Density-matrix bounds for HAsPH as the P–H1 bond stretches, (8e, 8o)

The model geometry is planar Cs, with these bond lengths in Å: As–P 2.13; P–H1 1.44; As–H2 1.53. Angles: H1–P–As 93°, H2–As–P 93°. Dihedral: H1–P–As–H2 180°. From there P–H1 is set to r = 1.2, 1.44, 1.7, 2.1, 2.4, 2.9 and 3.6 Å, the pieces moving rigidly. At each point H is the Coulomb Hamiltonian of 8 electrons in the 8 natural orbitals of a ¹A′ CASSCF/def2-SVP solution, with 21 inner orbitals (16 a′, 5 a″) kept full. This finite model is defined by its integrals in double precision, and its lower bounds say nothing about the continuum.

Orbitals at 1.44 Å (Cs labels; main atomic weights):
1 (a′): σ(P–H1); P 3p 38%, H1 1s 34%
2 (a′): σ(As–P, As–H2); As 4p 48%, P 3p 29%
3 (a′): σ(As–P, As–H2); As 4p 35%, P 3p 28%, H2 1s 23%
4 (a″): π(As–P); P 3p 50%, As 4p 49%
5 (a″): π*(As–P); As 4p 50%, P 3p 50%
6 (a′): σ*(As–P, As–H2); As 4p 42%, P 3p 24%, H2 1s 23%
7 (a′): σ*(As–P, As–H2); As 4p 29%, P 3p 22%, H2 1s 14%
8 (a′): σ*(P–H1); P 3p 34%, H1 1s 32%, As 4p 14%

E(r) is H's lowest singlet eigenvalue, in millihartree (mEh) from −2575.689 hartree. The correlation energy will mean its depth below the restricted Hartree–Fock solution of H that is reached from Φ, the closed-shell determinant of these orbitals with most weight in that state. How do the lower bounds hold up along this path, and do MP2 or coupled cluster fall below them?

Energy bounds are rounded outwards (lower ones down, upper ones up), and MP2, CCSD and CCSD(T) energies towards E. The bounds' gaps, and the percentages that follow, come from the printed numbers.

⟨H⟩ is linear in the one- and two-electron density matrices (the moments), so its minimum under conditions that every state obeys is a lower bound, here certified in interval arithmetic. The minimizing moments are called the optimum. With annihilators a, occupations n = a†a and their total N, ⟨B†B⟩ ≥ 0 for any linear combination B of monomials aa (D), a†a† (Q) or a†a (G). For aaa (T1) or a†aa (T2), the three-electron terms cancel in ⟨B†B + BB†⟩ ≥ 0. The moments are spin-invariant, and obey the sum rules ⟨X(N − 8)⟩ = ⟨XS_z⟩ = 0 for X = 1 or a†a.

Full CI gives the trial state Ψ (¹A′), which is numerically exact, so the gaps below are the lower bounds' own slack.
r | natural occupations | weight of Φ | correlation energy | E ≤
1.2 Å | 1.99 1.97 1.97 1.88 0.12 0.03 0.03 0.01 | 0.91 | 77.2 | −49.666
1.44 Å | 1.98 1.97 1.97 1.88 0.12 0.03 0.03 0.02 | 0.90 | 82.2 | −82.570
1.7 Å | 1.97 1.97 1.95 1.88 0.12 0.05 0.03 0.03 | 0.89 | 90.0 | −68.208
2.1 Å | 1.97 1.97 1.88 1.86 0.14 0.12 0.03 0.03 | 0.85 | 108 | −28.022
2.4 Å | 1.97 1.97 1.87 1.74 0.26 0.13 0.03 0.03 | 0.79 | 127 | −4.141
2.9 Å | 1.97 1.97 1.86 1.47 0.53 0.14 0.03 0.03 | 0.66 | 166 | 17.537
3.6 Å | 1.97 1.96 1.86 1.19 0.81 0.14 0.03 0.03 | 0.53 | 217 | 25.944

Lower bounds, with each gap as a share of the correlation energy:
r | DQ | DQG | DQG+T1 | DQG+T1+T2
1.2 Å | −470 (544%) | −56.92 (9.4%) | −51.448 (2.3%) | −49.871 (0.27%)
1.44 Å | −647 (687%) | −90.12 (9.2%) | −84.427 (2.3%) | −82.800 (0.28%)
1.7 Å | −723 (728%) | −76.47 (9.2%) | −70.35 (2.4%) | −68.498 (0.32%)
2.1 Å | −739 (658%) | −37.52 (8.8%) | −30.80 (2.6%) | −28.444 (0.39%)
2.4 Å | −728 (570%) | −14.55 (8.2%) | −7.33 (2.5%) | −4.670 (0.42%)
2.9 Å | −703 (434%) | 6.28 (6.8%) | 14.06 (2.1%) | 16.900 (0.38%)
3.6 Å | −673 (322%) | 14.74 (5.2%) | 22.60 (1.5%) | 25.296 (0.30%)
mean seconds | 0.1 | 0.2 | 0.5 | 4.0

Next is the DQG optimum, uncertified. An eigenvalue is the least value of a condition's mean square over B with coefficients of norm 1 (– if above −10⁻⁵).
r | DQG gap | largest difference from Ψ's occupations | T1 eigenvalue | T2 eigenvalue | gap closed by T1
1.2 Å | 7.254 | 0.012 | −0.0064 | −0.0098 | 75%
1.44 Å | 7.55 | 0.013 | −0.0072 | −0.011 | 75%
1.7 Å | 8.262 | 0.015 | −0.0096 | −0.013 | 74%
2.1 Å | 9.498 | 0.017 | −0.014 | −0.020 | 71%
2.4 Å | 10.409 | 0.020 | −0.017 | −0.026 | 69%
2.9 Å | 11.257 | 0.021 | −0.022 | −0.035 | 69%
3.6 Å | 11.204 | 0.018 | −0.024 | −0.038 | 70%

At 1.44 Å, Ψ has the leading weights |22220000⟩ 0.901, |22202000⟩ 0.049, |21120110⟩ 0.0050 (digits are occupations of that point's natural orbitals, in order). The DQG optimum violates T1, for example on orbitals 4 [π(As–P)], 5 [π*(As–P)] and 7 [σ*(As–P, As–H2)]. Take B₁ = a₇↓a₇↑a₄↑ and B₂ = a₅↓a₅↑a₄↑ (braces are anticommutators).
rounded mean of | Ψ | DQG
{B₁†, B₁} = n₄↑n₇↑n₇↓ + (1−n₄↑)(1−n₇↑)(1−n₇↓) = 1 − n₄↑ − n₇↑ − n₇↓ + n₄↑n₇↑ + n₄↑n₇↓ + n₇↑n₇↓ | 0.0581 | 0.0628
{B₂†, B₂} = n₄↑n₅↑n₅↓ + (1−n₄↑)(1−n₅↑)(1−n₅↓) | 0.0006 | −0.0004
{B₁†, B₂} = [n₄↑ + (1−n₄↑)]a†₇↑a†₇↓a₅↓a₅↑ = a†₇↑a†₇↓a₅↓a₅↑ | 0.0040 | 0.0102
The last column's −0.0004 for B₂ is already impossible, and the cross term makes it worse. For B = B₁ − 4B₂, ⟨B†B + BB†⟩ = 0.0628 − 16×0.0004 − 8×0.0102 = −0.0252, against 0.0357 in Ψ. Alone, this 2×2 block gives E ≥ −90.10, closing 0.3% of the gap.

That optimum also violates T2, for example on orbitals 1 [σ(P–H1)], 4 [π(As–P)], 5 [π*(As–P)] and 8 [σ*(P–H1)]. Take B₁ = a†₁↓a₈↓a₄↑ and B₂ = a†₁↓a₅↓a₁↑.
rounded mean of | Ψ | DQG
{B₁†, B₁} = (1−n₁↓)n₄↑n₈↓ + n₁↓(1−n₄↑)(1−n₈↓) = n₁↓ − n₁↓n₄↑ − n₁↓n₈↓ + n₄↑n₈↓ | 0.0647 | 0.0640
{B₂†, B₂} = n₁↑(1−n₁↓)n₅↓ + (1−n₁↑)n₁↓(1−n₅↓) | 0.0053 | 0.0012
{B₁†, B₂} = [(1−n₁↓) + n₁↓]a†₄↑a†₈↓a₅↓a₁↑ = a†₄↑a†₈↓a₅↓a₁↑ | 0.0051 | 0.0117
In the last column the cross term's size exceeds the Cauchy–Schwarz limit √(0.0640×0.0012) = 0.0088. For B = B₁ − 4B₂, ⟨B†B + BB†⟩ = 0.0640 + 16×0.0012 − 8×0.0117 = −0.0104, against 0.1087 in Ψ. Alone, this 2×2 block gains next to nothing.

At 2.9 Å, where the DQG gap is largest in mEh, Ψ has the leading weights |22220000⟩ 0.663, |22202000⟩ 0.230, |22020200⟩ 0.037. The DQG optimum violates T2, for example on orbitals 3 [π(As–P)], 4 [σ(P–H1)], 5 [σ*(P–H1)] and 6 [π*(As–P)]. Take B₁ = a†₆↓a₅↑a₃↑ and B₂ = a†₅↓a₅↑a₄↑.
rounded mean of | Ψ | DQG
{B₁†, B₁} = n₃↑n₅↑(1−n₆↓) + (1−n₃↑)(1−n₅↑)n₆↓ = n₆↓ + n₃↑n₅↑ − n₃↑n₆↓ − n₅↑n₆↓ | 0.277 | 0.274
{B₂†, B₂} = n₄↑n₅↑(1−n₅↓) + (1−n₄↑)(1−n₅↑)n₅↓ | 0.013 | 0.004
{B₁†, B₂} = −[n₅↑ + (1−n₅↑)]a†₃↑a†₅↓a₆↓a₄↑ = −a†₃↑a†₅↓a₆↓a₄↑ | 0.047 | 0.065
In the last column the cross term's size exceeds the Cauchy–Schwarz limit √(0.274×0.004) = 0.033. For B = B₁ − 3B₂, ⟨B†B + BB†⟩ = 0.274 + 9×0.004 − 6×0.065 = −0.080, against 0.112 in Ψ. Alone, this 2×2 block gives E ≥ 6.66, closing 3.4% of the gap.

That optimum also violates T1, for example on orbitals 3 [π(As–P)], 4 [σ(P–H1)], 5 [σ*(P–H1)] and 6 [π*(As–P)]. Take B₁ = a₆↑a₄↓a₄↑ and B₂ = a₅↑a₄↑a₃↓.
rounded mean of | Ψ | DQG
{B₁†, B₁} = n₄↑n₄↓n₆↑ + (1−n₄↑)(1−n₄↓)(1−n₆↑) = 1 − n₄↑ − n₄↓ − n₆↑ + n₄↑n₄↓ + n₄↑n₆↑ + n₄↓n₆↑ | 0.282 | 0.280
{B₂†, B₂} = n₃↓n₄↑n₅↑ + (1−n₃↓)(1−n₄↑)(1−n₅↑) | 0.012 | 0.005
{B₁†, B₂} = −[n₄↑ + (1−n₄↑)]a†₄↓a†₆↑a₅↑a₃↓ = −a†₄↓a†₆↑a₅↑a₃↓ | 0.047 | 0.065
In the last column the cross term's size exceeds the Cauchy–Schwarz limit √(0.280×0.005) = 0.037. For B = B₁ − 3B₂, ⟨B†B + BB†⟩ = 0.280 + 9×0.005 − 6×0.065 = −0.065, against 0.108 in Ψ. Alone, this 2×2 block gives E ≥ 6.51, closing 2.0% of the gap.

At 3.6 Å, Ψ has the leading weights |22220000⟩ 0.532, |22202000⟩ 0.355, |22020200⟩ 0.030. The DQG optimum violates T2, for example on orbitals 3 [π(As–P)], 4 [σ(P–H1)], 5 [σ*(P–H1)] and 6 [π*(As–P)]. Take B₁ = a†₆↓a₅↓a₅↑ and B₂ = a†₃↑a₅↑a₄↑.
rounded mean of | Ψ | DQG
{B₁†, B₁} = n₅↑n₅↓(1−n₆↓) + (1−n₅↑)(1−n₅↓)n₆↓ = n₆↓ + n₅↑n₅↓ − n₅↑n₆↓ − n₅↓n₆↓ | 0.402 | 0.406
{B₂†, B₂} = (1−n₃↑)n₄↑n₅↑ + n₃↑(1−n₄↑)(1−n₅↑) | 0.015 | 0.005
{B₁†, B₂} = −[n₅↑ + (1−n₅↑)]a†₃↑a†₅↓a₆↓a₄↑ = −a†₃↑a†₅↓a₆↓a₄↑ | 0.063 | 0.077
In the last column the cross term's size exceeds the Cauchy–Schwarz limit √(0.406×0.005) = 0.045. For B = B₁ − 4B₂, ⟨B†B + BB†⟩ = 0.406 + 16×0.005 − 8×0.077 = −0.130, against 0.138 in Ψ. Alone, this 2×2 block, the better of two tried, gives E ≥ 14.98, closing 2.1% of the gap.

MP2, CCSD (iterated from the CISD amplitudes) and CCSD(T) are floating-point values for the same H, on the restricted Hartree–Fock solution that Φ relaxes to. A value below a lower bound is marked with the first rung that shows it. A ? means that the printed bounds do not decide. Unmarked values lie above E.
r | HOMO–LUMO gap (hartree) | MP2 | CCSD | CCSD(T)
1.2 Å | 0.38 | −27.6 | −49.22 | −49.30
1.44 Å | 0.38 | −58.8 | −82.09 | −82.18
1.7 Å | 0.38 | −41.2 | −67.63 | −67.78
2.1 Å | 0.38 | 7.5 | −27.13 | −27.53
2.4 Å | 0.37 | 40.8 | −2.93 | −3.72
2.9 Å | 0.28 | 80.3 | 19.06 | 17.14 ?
3.6 Å | 0.19 | 98.6 | 27.18 | 23.4 < DQG+T1+T2
CCSD(T) is below this H's exact energy at 3.6 Å, by at least 25.296 − 23.4 = 1.896 mEh (0.87% of the correlation energy).

One point's lower bound and another's upper bound enclose E(3.6 Å) − E(1.44 Å), which the trial energies put at 108.514.
conditions | at least | at most | width over that
DQG | 14.74 − (−82.570) = 97.31 | 25.944 − (−90.12) = 116.064 | 17%
DQG+T1 | 22.60 − (−82.570) = 105.17 | 25.944 − (−84.427) = 110.371 | 4.8%
DQG+T1+T2 | 25.296 − (−82.570) = 107.866 | 25.944 − (−82.800) = 108.744 | 0.81%
DQG proves that 1.44 Å is the lowest of these points in this orbital space, whereas DQ cannot rule out 1.2 Å, 1.7 Å, 2.1 Å, 2.4 Å, 2.9 Å or 3.6 Å.